Casimir inequalities for a spin-1 Heisenberg strip with two sites, two triangles and two squares per cell

Each cell n ∈ ℤ has spins aₙ and bₙ of length 1 (ħ = 1), and

H = Σₙ [aₙ·bₙ + aₙ·aₙ₊₁ + aₙ·bₙ₊₁ + bₙ·aₙ₊₂ + bₙ·bₙ₊₂].

Bound the ground-state energy per cell, e, in exact rationals by adding angular momenta.

Bounds and percentage ranges are rounded outwards (lower ends down, upper ends up), but a fraction's decimal after ≈ is rounded to the nearest. The gap and percentages come from the printed bounds.

Averaged over n, let x = ⟨aₙ·bₙ⟩, y = ⟨aₙ·aₙ₊₁⟩, z = ⟨aₙ·bₙ₊₁⟩, u = ⟨bₙ·aₙ₊₂⟩ and v = ⟨bₙ·bₙ₊₂⟩, so that e = x + y + z + u + v. A block here is two groups of spins, with one coupling inside each and one between them. The pairs in a group of total length A add up to [A(A + 1) − Σs(s + 1)]/2, and groups of lengths A ≥ B have a scalar product in [−B(A + 1), AB]. A block's lowest level is a linear inequality on the means, and a linear program combines these.

Single bonds give x ≥ −2, y ≥ −2, z ≥ −2, u ≥ −2 and v ≥ −2, so e ≥ −2 − 2 − 2 − 2 − 2 = −10.

Blocks of three spins:
- With a₂ + b₂ of length 0, 1 or 2, 2 a₁·(a₂ + b₂) + a₂·b₂ is at least 0 − 2 = −2, −4 − 1 = −5 or −6 + 1 = −5, so x + 2y + 2z ≥ −5 (the last optimum had −10).
- With a₃ + b₃ of length 0, 1 or 2, 2 b₁·(a₃ + b₃) + a₃·b₃ is at least 0 − 2 = −2, −4 − 1 = −5 or −6 + 1 = −5, so x + 2u + 2v ≥ −5 (was −10).
Then e = (1/2)(x + 2y + 2z) + (1/2)(x + 2u + 2v) ≥ −5/2 − 5/2 = −5. An optimal point is x = 1, y = −3/2, z = −3/2, u = −3/2, v = −3/2.

Blocks of four spins:
- With a₃ + b₃ of length 0, 1 or 2, 2 (b₁ + a₂)·(a₃ + b₃) + 3 a₃·b₃ is at least 0 − 6 = −6, −6 − 3 = −9 or −12 + 3 = −9, so 3x + 2y + 2z + 2u + 2v ≥ −9.
- a₂·(a₁ + a₃ + b₃) ≥ −1×(3 + 1), so 2y + z ≥ −4 (was −9/2).
- a₃·(b₁ + a₂ + b₄) ≥ −1×(3 + 1), so y + z + u ≥ −4 (was −9/2).
- b₃·(b₁ + a₂ + b₅) ≥ −1×(3 + 1), so z + 2v ≥ −4 (was −9/2).
- b₃·(b₁ + a₅ + b₅) ≥ −1×(3 + 1), so u + 2v ≥ −4 (was −9/2).
Then e = (1/3)(3x + 2y + 2z + 2u + 2v) + (1/18)(2y + z) + (2/9)(y + z + u) + (1/18)(z + 2v) + (1/9)(u + 2v) ≥ −3 − 2/9 − 8/9 − 2/9 − 4/9 = −43/9 ≈ −4.7778. An optimal point is x = 5/9, y = −4/3, z = −4/3, u = −4/3, v = −4/3.

Blocks of five spins:
- a₃·(b₁ + a₂ + a₄ + b₄) ≥ −1×(4 + 1), so 2y + z + u ≥ −5 (was −16/3).
- b₃·(b₁ + a₂ + a₅ + b₅) ≥ −1×(4 + 1), so z + u + 2v ≥ −5 (was −16/3).
Then e = (1/3)(3x + 2y + 2z + 2u + 2v) + (1/6)(2y + z + u) + (1/6)(z + u + 2v) ≥ −3 − 5/6 − 5/6 = −14/3 ≈ −4.6667. An optimal point is x = 1/3, y = −1, z = −5/3, u = −4/3, v = −1. Such blocks of six gain nothing in x, y, z, u and v alone.

Bring in the uncoupled p = ⟨bₙ·aₙ₊₁⟩, which must cancel in the end:
- With b₁ + a₂ and a₃ + b₃ of lengths (0, 0), (0, 1), (0, 2), (1, 0), (1, 1), (1, 2), (2, 0), (2, 1) or (2, 2), 2 (b₁ + a₂)·(a₃ + b₃) + b₁·a₂ + 3 a₃·b₃ is at least −8, −5, 1, −7, −8, −4, −5, −8 or −8, so 3x + 2y + 2z + 2u + 2v + p ≥ −8.
- With a₁ + a₂ of length 0, 1 or 2, −2 b₁·(a₁ + a₂) + a₁·a₂ is at least 0 − 2 = −2, −2 − 1 = −3 or −4 + 1 = −3, so −2x + y − 2p ≥ −3.
- b₂·(a₁ + a₄) ≥ −1×(2 + 1), so z + u ≥ −3.
Then e = (1/7)(3x + 2y + 2z + 2u + 2v) + (2/7)(3x + 2y + 2z + 2u + 2v + p) + (1/7)(−2x + y − 2p) + (1/14)(z + u) + (1/14)(z + u + 2v) ≥ −9/7 − 16/7 − 3/7 − 3/14 − 5/14 = −32/7 ≈ −4.5714. An optimal point is x = 1/7, y = −5/7, z = −11/7, u = −10/7, v = −1, p = 1.

Bring in the uncoupled q = ⟨aₙ·aₙ₊₂⟩, r = ⟨aₙ·aₙ₊₃⟩ and t = ⟨bₙ·aₙ₊₄⟩, which must cancel in the end:
- With b₁ + a₂ + a₃ of length 0, 1, 2 or 3, 2 b₃·(b₁ + a₂ + a₃) + b₁·a₂ + b₁·a₃ + a₂·a₃ is at least 0 − 3 = −3, −4 − 2 = −6, −6 + 0 = −6 or −8 + 3 = −5, so 2x + y + 2z + u + 2v + p ≥ −6.
- With b₁ + a₂ + a₃ + a₅ of length 0, 1, 2, 3 or 4, 3 b₃·(b₁ + a₂ + a₃ + a₅) + b₁·a₂ + b₁·a₃ + b₁·a₅ + a₂·a₃ + a₂·a₅ + a₃·a₅ is at least −4, −9, −10, −10 or −9, so 3x + y + 3z + 4u + 3v + p + q + r + t ≥ −10.
- With b₁ + a₂ + a₃ of length 0, 1, 2 or 3, −2 a₅·(b₁ + a₂ + a₃) + b₁·a₂ + b₁·a₃ + a₂·a₃ is at least 0 − 3 = −3, −2 − 2 = −4, −4 + 0 = −4 or −6 + 3 = −3, so y + u + p − 2q − 2r − 2t ≥ −4.
Then e = (1/6)(3x + 2y + 2z + 2u + 2v) + (1/12)(2x + y + 2z + u + 2v + p) + (1/6)(3x + 2y + 2z + 2u + 2v + p) + (1/18)(3x + y + 3z + 4u + 3v + p + q + r + t) + (1/6)(−2x + y − 2p) + (1/36)(y + u + p − 2q − 2r − 2t) ≥ −3/2 − 1/2 − 4/3 − 5/9 − 1/2 − 1/9 = −9/2 = −4.5. An optimal point is x = 0, y = −1, z = −1, u = −1, v = −3/2, p = 1, q = −1/2, r = 1, t = 1.

All two-group blocks of up to six among nine consecutive spins (ordered a₁, b₁, a₂, …), with 16 unknowns, give e ≥ −4.0106 from 16 inequalities, a separate certificate that is not printed. The uncoupled p, q, r and t were picked with hindsight, by trying subsets of the means in this program's certificate.

From above, take products of blocks in which two groups at full length are coupled to their least total spin. The projection theorem gives the moments, and a bond between blocks has their product. Periods of 1, 2, 3 and 4 cells were searched.
- Single spins, repeated every three cells: point a₁, b₁, a₂ up and b₂, a₃, b₃ down. Then x = (2×1 − 1)/3 = 1/3, y = (1 − 2×1)/3 = −1/3, z = −1, u = −1 and v = (−2×1 + 1)/3 = −1/3, so e ≤ −7/3 ≈ −2.3333.
- Pairs: nothing lower was found.
- Up to four spins, repeated every four cells: couple a₁ + b₃ (spin 2) with b₁ + a₂ (spin 2) to a singlet, so that, for example, ⟨a₁·b₁⟩ = −3/2; likewise b₂ + a₃ with a₄ + b₄. Then x = (−3/2 + 2×0 + 1)/4 = −1/8, y = (−2×3/2 + 2×0)/4 = −3/4, z = (2×0 − 2×3/2)/4 = −3/4, u = (3×0 − 3/2)/4 = −3/8 and v = (−2×3/2 + 2×0)/4 = −3/4, so e ≤ −11/4 = −2.75.

Numerically, locally translation-invariant density matrices on 7 spins certify e ≥ −3.900 (0.5 s for the best cluster tried), and a matrix-product state of bond dimension 32 certifies e ≤ −3.485 (2 s). The gap between the rational bounds −4.0106 (from all two-group blocks) and −11/4 is 1.26, about 36% of |e| ≈ 3.485. By the numerical bounds, the rational lower bound's own error is 8 to 42% of that gap.

The matrix-product state has x = −0.031, y = −0.709, z = −1.024, u = −1.017, v = −0.705, p = 0.753, q = −0.292, r = 0.681 and t = 0.581 (uncertified). Its excess over −9/2, which includes its own error, is the sum of each inequality's slack times its multiplier:

inequality | slack | multiplier | product
3x + 2y + 2z + 2u + 2v ≥ −9 | 1.997 | 1/6 | 0.333
2x + y + 2z + u + 2v + p ≥ −6 | 1.507 | 1/12 | 0.126
3x + 2y + 2z + 2u + 2v + p ≥ −8 | 1.750 | 1/6 | 0.292
3x + y + 3z + 4u + 3v + p + q + r + t ≥ −10 | 1.666 | 1/18 | 0.093
−2x + y − 2p ≥ −3 | 0.847 | 1/6 | 0.141
y + u + p − 2q − 2r − 2t ≥ −4 | 1.087 | 1/36 | 0.030

These products, from the rounded means, add up to 1.015.

With coupling J on the v bonds, e = x + y + z + u + Jv. Keep to coupled pairs. Other blocks then matter too:
- b₁·(a₁ + a₃) ≥ −1×(2 + 1), so x + u ≥ −3.
- With b₁ + b₃ of length 0, 1 or 2, 2 a₃·(b₁ + b₃) + b₁·b₃ is at least 0 − 2 = −2, −4 − 1 = −5 or −6 + 1 = −5, so 2x + 2u + v ≥ −5.
- a₂·(a₁ + a₃) ≥ −1×(2 + 1), so y ≥ −3/2.
- b₃·(b₁ + b₅) ≥ −1×(2 + 1), so v ≥ −3/2.

J | optimal x, y, z, u, v | e ≥
0 to 2/3 | −1, −1, −1, −2, 1 | −5 + J
2/3 to 1 | 1/3, −1, −5/3, −4/3, −1 | −11/3 − J
1 to 4 | 1/3, −3/2, −1, −1, −3/2 | −19/6 − (3/2)J